Two-sided bounds on the ionization energies of bicyclo[1.1.1]pentane

Bicyclo[1.1.1]pentane, C₅H₈, has the SMILES C1C2CC1C2, whose order numbers its heavy atoms. The conformer taken has these (x, y, z) in Å and their images under x → −x and y → −y: C1 (0, 0, 1.24), C2 (0.94, 0, 0), C3 (0, 1.07, −0.62), H on C1 (0, 0.90, 1.86), H on C2 (2.03, 0, 0), H on C3 (0, 2.06, −0.15), H on C3 (0, 1.16, −1.71). Ĥ is the Coulomb Hamiltonian of 10 electrons (28 more are frozen) in 9 orbitals: 1a₂² 3b₁² 9a₁² 5b₂² 4b₁² of Hartree–Fock (RHF) in cc-pVDZ, and the span of their 4 most occupied MP2 natural virtuals. Its rounded integrals define a finite-basis problem, not the continuum one. Energies are in eV, with totals counted from E(RHF) = −193.919 Eh. The Fock levels are 1a₂ −12.33, 3b₁ −12.33, 9a₁ −12.13 (31% on H), 5b₂ −12.11 (31% on H), 4b₁ −11.79 (30% on H), 5b₁ 13.85 (33% on C1), 2a₂ 13.87, 10a₁ 15.72 and 6b₂ 15.72. Percentages are uncertified weights of orbitals on atoms (all H together) and, below, of vectors in excitations i → a of the RHF determinant (only the largest are listed).

ψ is the lowest of 1368 ¹A₁ states (in C₂v). Bound the vertical ionization energies I₁ ≤ I₂ ≤ …, counted within each symmetry, to ²B₁, ²B₂ and ²A₁ states of C₅H₈⁺ in the same orbitals, with trial spaces of up to n + 1 holes and n particles (1h, 2h1p, …) and sharp floors under higher levels. Bounds are rounded outwards. Widths are taken from the printed bounds; other table entries, intermediate steps and diagnostics use unrounded values.

As exceptions, the intervals for I + ε and comparisons between bounds come from the printed numbers. In the tables, the Ritz value θ₁ is an upper bound, and so is rounded up.

A converged Temple bound fixes ψ's energy at −1.0872. Counted from there, Ritz values θ_j are upper bounds on I_j. Let W be the Gram matrix of their residuals, with W₁₁ = σ₁². Let β_m be level m + 1, rounded down after an untimed diagonalization and proved by a Cholesky factorization, so that I_(m+1) ≥ β_m. If θ_m < β_m, the eigenvalues of the m×m matrix θ_j δ_jk − W_jk/√((β_m − θ_j)(β_m − θ_k)) are lower bounds on I₁ to I_m (Lehmann; Temple for m = 1).

²B₁ has 2220 states, beginning with 95% 4b₁ hole, 96% 3b₁ hole, 30% 3b₁ 4b₁ → 5b₁ and 20% 1a₂ 3b₁ → 2a₂, and β₁ = 12.14, β₂ = 26.05 and β₃ = 26.25. The bare 4b₁ hole has θ = 11.787 + 1.087, and 17% of its variance is from 2h1p terms; its largest part is 10% 1a₂ 5b₂ 4b₁ → 2a₂ 6b₂. At 3h2p, θ₁ = 11.398, θ₂ = 12.175, W₁₁ = 2.299, W₂₂ = 1.934 and |W₁₂| = 0.02104. Temple gives I₁ ≥ 11.398 − 2.299/(12.14 − 11.398) ≈ 8.29. For m = 2 the diagonal is 11.398 − 2.299/14.652 = 11.24 and 12.175 − 1.934/13.875 = 12.04, and the coupling 0.02104/√(14.652×13.875) = 0.00148, so I₁ ≥ 11.24 and I₂ ≥ 12.03.
space | size | ms | θ₁ | σ₁ | I₁ ≥ (m = 1) | I₁ ≥ (m = 2) | I₁ ≥ (m = 3) | I₂ without β₁
1h | 2 | 7 | 12.88 | 7.04 | – | 9.11 | – | [10.24, 13.42]
2h1p | 27 | 6 | 12.46 | 6.44 | – | 9.40 | – | [10.76, 12.90]
3h2p | 205 | 8 | 11.40 | 1.52 | 8.29 | 11.24 | – | [12.03, 12.18]
4h3p | 730 | 38 | 11.381 | 1.15 | 9.649 | 11.290 | 11.290 | [12.113, 12.151]
5h4p | 1490 | 300 | 11.3624 | 0.150 | 11.3335 | 11.3608 | 11.3607 | [12.1429, 12.1440]
6h5p | 2015 | 680 | 11.3623 | 0.108 | 11.3473 | 11.3614 | 11.3614 | [12.1436, 12.1438]
At 3h2p, m = 2 is 19 times as tight as Temple.

²B₂ has 2200 states, beginning with 97% 5b₂ hole, 50% 3b₁ 5b₂ → 5b₁, 21% 9a₁ 4b₁ → 2a₂ and 21% 1a₂ 9a₁ → 5b₁, and β₁ = 26.17, β₂ = 26.44 and β₃ = 26.89. The bare 5b₂ hole has θ = 12.111 + 1.087, and 11% of its variance is from 2h1p terms; its largest part is 12% 3b₁ 9a₁ 5b₂ → 5b₁ 10a₁. At 2h1p, Temple gives I₁ ≥ 12.980 − 5.800²/(26.17 − 12.980) ≈ 10.42.
space | size | ms | θ₁ | σ₁ | I₁ ≥ (m = 1) | I₁ ≥ (m = 2) | I₁ ≥ (m = 3)
1h | 1 | 5 | 13.20 | 6.31 | 10.13 | – | –
2h1p | 26 | 10 | 12.99 | 5.80 | 10.42 | – | –
3h2p | 200 | 8 | 12.12 | 1.34 | 11.98 | – | –
4h3p | 725 | 43 | 12.099 | 0.867 | 12.045 | 12.046 | 12.047
5h4p | 1475 | 320 | 12.0888 | 0.119 | 12.0877 | 12.0877 | 12.0877
6h5p | 2000 | 760 | 12.0887 | 0.0540 | 12.0884 | 12.0884 | 12.0884

²A₁ has 2200 states, beginning with 97% 9a₁ hole, 44% 1a₂ 9a₁ → 2a₂, 27% 9a₁ 4b₁ → 5b₁ and 19% 3b₁ 5b₂ → 2a₂, and β₁ = 26.24, β₂ = 26.30 and β₃ = 26.86. The bare 9a₁ hole has θ = 12.130 + 1.087, and 11% of its variance is from 2h1p terms; its largest part is 13% 1a₂ 9a₁ 5b₂ → 2a₂ 6b₂. At 2h1p, Temple gives I₁ ≥ 13.003 − 5.798²/(26.24 − 13.003) ≈ 10.46.
space | size | ms | θ₁ | σ₁ | I₁ ≥ (m = 1) | I₁ ≥ (m = 2) | I₁ ≥ (m = 3)
1h | 1 | 3 | 13.22 | 6.30 | 10.17 | – | –
2h1p | 26 | 7 | 13.01 | 5.80 | 10.46 | – | –
3h2p | 200 | 7 | 12.14 | 1.33 | 12.01 | – | –
4h3p | 725 | 42 | 12.122 | 0.867 | 12.068 | 6.559 | 12.070
5h4p | 1475 | 360 | 12.1116 | 0.119 | 12.1105 | 12.1105 | 12.1105
6h5p | 2000 | 720 | 12.1114 | 0.0540 | 12.1111 | 12.1111 | 12.1111
At 4h3p, m = 2 is 100 times looser than Temple.

The best bounds, including those from β, compare with Koopmans' theorem (ε is the Fock level, as rounded) as follows, for the distinct tabulated levels enclosed to within 2 eV:
state | largest part | I | width/I | Koopmans' −ε | I + ε
1 ²B₁ | 95% 4b₁ hole | [11.3614, 11.3623] | 0.0079% | 11.79 | [−0.4286, −0.4277]
1 ²B₂ | 97% 5b₂ hole | [12.0884, 12.0887] | 0.0025% | 12.11 | [−0.0216, −0.0213]
1 ²A₁ | 97% 9a₁ hole | [12.1111, 12.1114] | 0.0025% | 12.13 | [−0.0189, −0.0186]
2 ²B₁ | 96% 3b₁ hole | [12.1436, 12.1438] | 0.0016% | 12.33 | [−0.1864, −0.1862]